Diffusion coefficient of Metropolis Kawasaki dynamics of a lattice gas with nearest-neighbour repulsion

Each site of an infinite chain is empty (0) or holds a particle (1). Strings of adjacent sites change at these rates:
0100 ⇌ 0010: 1 both ways
0101 ⇌ 0011: 1/9 forward, 1 back
1100 ⇌ 1010: 1 forward, 1/9 back
1101 ⇌ 1011: 1 both ways
The equilibrium is a Markov chain along the line, in which 1 follows 0 with probability 3/4 and 0 follows 1 with probability 3/4. Particles are conserved, so there is no gap: if nothing else is conserved, hydrodynamics predicts that a wave of small wave number k relaxes at the rate Dk². Bound the Green–Kubo coefficient D.

Bounds are rounded outwards (lower ones down, upper ones up). Percentages come from the printed bounds, and the one after “at least” is rounded down.

The density is 1/2, and the particle number's variance per site is χ = (1/4)(1/2)/(3/2) = 1/12. By the Varadhan–Spohn formula, Dχ is the infimum of ΣPc(d + δG)². The sum is over the forward moves, of probability P, rate c and particle displacement d, and δG is the change in any weighted count G of local patterns. G = 0 gives Dχ ≤ (9/128) + (27/128)(1/9) + (3/128) + (9/128) = 3/16, so D ≤ 9/4.

Upper bounds. Let N count a pattern, with * for any site. Scaling one count optimally removes b²/A, where b = ΣPc·d·δG and A = ΣPc·δG². For G = N(1*11) − N(11*1), the flux Pc, in units of 1/16384, splits by (d, δG) as (1, −1): 507, (1, 0): 1755, (1, 1): 729, (1, 2): 81. The distinct gains from a pattern of up to 4 sites that contains no 0, alone or less its mirror image:
G | b | A | D ≤
N(1*11) | 3/256 | 249/4096 | 2.223
N(1*11) − N(11*1) | 3/128 | 195/2048 | 2.181

Lower bounds. Take other reversible rates a, of either sign, on the same moves, such that forward minus backward rates in a window equal h(window less its last site) − h(window less its first). Then ΣPa·δG = 0 for every G, and Cauchy–Schwarz gives Dχ ≥ (ΣPad)²/Σ(Pa²/c).
With each rule padded to 4 sites, take a = 5 for 0100→0010, 1 for 0101→0011, 9 for 1100→1010, 5 for 1101→1011. Then h = 5[*1*] + 4[*11] + 4[1*1] + 4[11*] − 8[111], where brackets test a pattern. So Dχ ≥ (9/8)²/(117/16), and D ≥ 27/13.
With each rule padded to 6 sites, take a = 65 for 001000→000100, 56 for 001001→000101, 56 for 101000→100100, 47 for 101001→100101, 10 for 001010→000110, 11 for 001011→000111, 9 for 101010→100110, 10 for 101011→100111, 90 for 011000→010100, 81 for 011001→010101, 99 for 111000→110100, 90 for 111001→110101, 45 for 011010→010110, 54 for 011011→010111, 54 for 111010→110110, 63 for 111011→110111. Then h = 65[**1**] − 9[**1*1] + 25[**11*] + 18[**111] + 9[*1**1] + 46[*1*1*] − 10[*1*11] + 25[*11**] − 62[*111*] − 8[*1111] + 9[1**1*] − 9[1*1**] + 8[1*1*1] − 8[1*111] − 10[11*1*] − 8[11*11] + 18[111**] − 8[111*1] − 8[1111*] + 16[11111]. So Dχ ≥ (711/64)²/(90513/128), and D ≥ 2.094.

Optimizing over all patterns, or all such rates, within a window:
sites | independent choices of a | D ≥ | D ≤ | seconds
2 | – | – | 2.250 | <0.01
3 | – | – | 2.250 | <0.01
4 | 2 | 2.076 | 2.181 | <0.01
5 | – | – | 2.178 | 0.01
6 | 4 | 2.094 | 2.168 | 0.06
7 | – | – | 2.167 | 0.2
8 | 10 | 2.145 | 2.165 | 1
10 | 32 | 2.150 | – | 2

So 2.150 ≤ D ≤ 2.165, a width of 0.69% of the upper bound. The uncorrelated estimate G = 0 is too high by at least 3.9%.